Three different atoms in a one-dimensional trap

Atoms A, B and C of masses 1, 6 and 1 move on a continuous line, each in a harmonic trap with ħ = ω = 1. Pairs repel by gδ(x − x′), with g(AB) = 0, g(AC) = 2 and g(BC) = 1. E is the lowest level of odd parity of the internal motion, without the centre of mass's ½.

Bounds are rounded outwards (lower ones down, upper ones up). Gaps come from the printed numbers.

In mass-scaled coordinates this is a plane oscillator, where a pair of reduced mass μ makes a δ line of strength γ = g√μ: 2√(1/2) = 1.4142 for AC and 1√(6/7) = 0.92582 for BC. Each ordering fills a wedge of angle φ, with cos²φ = (6/7) × (1/2)/1² = 3/7 (49.11°) for BAC, cos²φ = (6/7) × (6/7)/6² = 1/49 (81.79°) for ABC and cos²φ = (1/2) × (6/7)/1² = 3/7 (49.11°) for ACB. Free levels are 2, 2, 4, 4, 4, 4, 6, 6, …, and hard cores on all three pairs give 1 + 180°/81.79° in ABC, so 2 ≤ E ≤ 3.201.

In the free states with (1, 0) and (0, 1) quanta along and across AB, √π V = 1.4142 × [[3/7, 0.4949], [0.4949, 4/7]] + 0.92582 × [[1/49, −0.1414], [−0.1414, 48/49]] ≈ [[0.625, 0.569], [0.569, 1.715]], with eigenvalues 0.382 and 1.958, so first order estimates 2 + 0.382/√π = 2.216.

Weinstein weakens each line by letting it act on only n Hermite modes. With G their free resolvent, each negative eigenvalue of 1/γ + G(ε) is a level lifted above ε. Take ε = 2.13 and the mode x exp(−x²/2), which leaves 0.63 for the motion across. On one line G = Γ(−0.065)/2Γ(0.435) = −3.9356. Between lines whose directions differ by θ, √π G = Σⱼ C(2j, j) 4⁻ʲ cos²ʲ⁻¹θ (cos²θ − 2j sin²θ)/(2j + 2 − ε):
AC and BC, θ = 180° − 49.11°: −√(3/7) × [−1/0.13 − (5/14)/1.87 − (117/392)/3.87 − (135/784)/5.87 − 0.0892/7.87 + …], so the whole series gives G = 2.9579.
On AC and BC, 1/γ + G = [[0.7071 − 3.9356, 2.9579], [2.9579, 1.0801 − 3.9356]], with eigenvalues −6.01 and −0.078. Of two free levels under 2.13, none can stay, so E ≥ 2.13. At 2.18, [[−2.017, 2.171], [2.171, −1.644]] lifts one of two, too few.

Rayleigh–Ritz with polynomials in each wedge's polar coordinates gives upper bounds. Gaps are relative to the shift from 2, about 0.138.
n | trial functions | lower | upper | gap | time
1 | 6 | 2.137 | 2.150 | 9.4% | 70 ms
2 | 18 | 2.13787 | 2.13873 | 0.62% | 80 ms
4 | 60 | 2.138039 | 2.138088 | 0.036% | 90 ms
8 | 126 | 2.1380715 | 2.1380794 | 0.0057% | 0.12 s
16 | 270 | 2.1380776 | 2.1380791 | 0.0011% | 0.24 s
32 | 432 | 2.13807877 | 2.13807905 | 0.00020% | 0.63 s
So 2.13807877 ≤ E ≤ 2.13807905. Eight modes give 2.000 without AC (whose trial ⟨V⟩ is 0.032) and 2.000 without BC (whose trial ⟨V⟩ is 0.056).

The same methods enclose the other low levels of this symmetry.
level | free | bounds (lower at n = 8) | all cores hard
second | 2 | [2.784441, 2.784463] | 1 + 180°/49.11° ≈ 4.665 in BAC
third | 4 | [4.062870, 4.062872] | 1 + 180°/49.11° ≈ 4.665 in ACB
fourth | 4 | [4.117337, 4.117356] | 3 + 180°/81.79° ≈ 5.201 in ABC
fifth | 4 | [4.527132, 4.527134] | 1 + 360°/81.79° ≈ 5.402 in ABC
sixth | 4 | [4.705592, 4.705659] | 3 + 180°/49.11° ≈ 6.665 in BAC

Scaling all couplings:
g(AC), g(BC) | lower at n = 16 | upper
0.2, 0.1 | 2.0204343 | 2.0204344
1, 0.5 | 2.0843290 | 2.0843294
4, 2 | 2.2021178 | 2.2021250
20, 10 | 2.319897 | 2.319992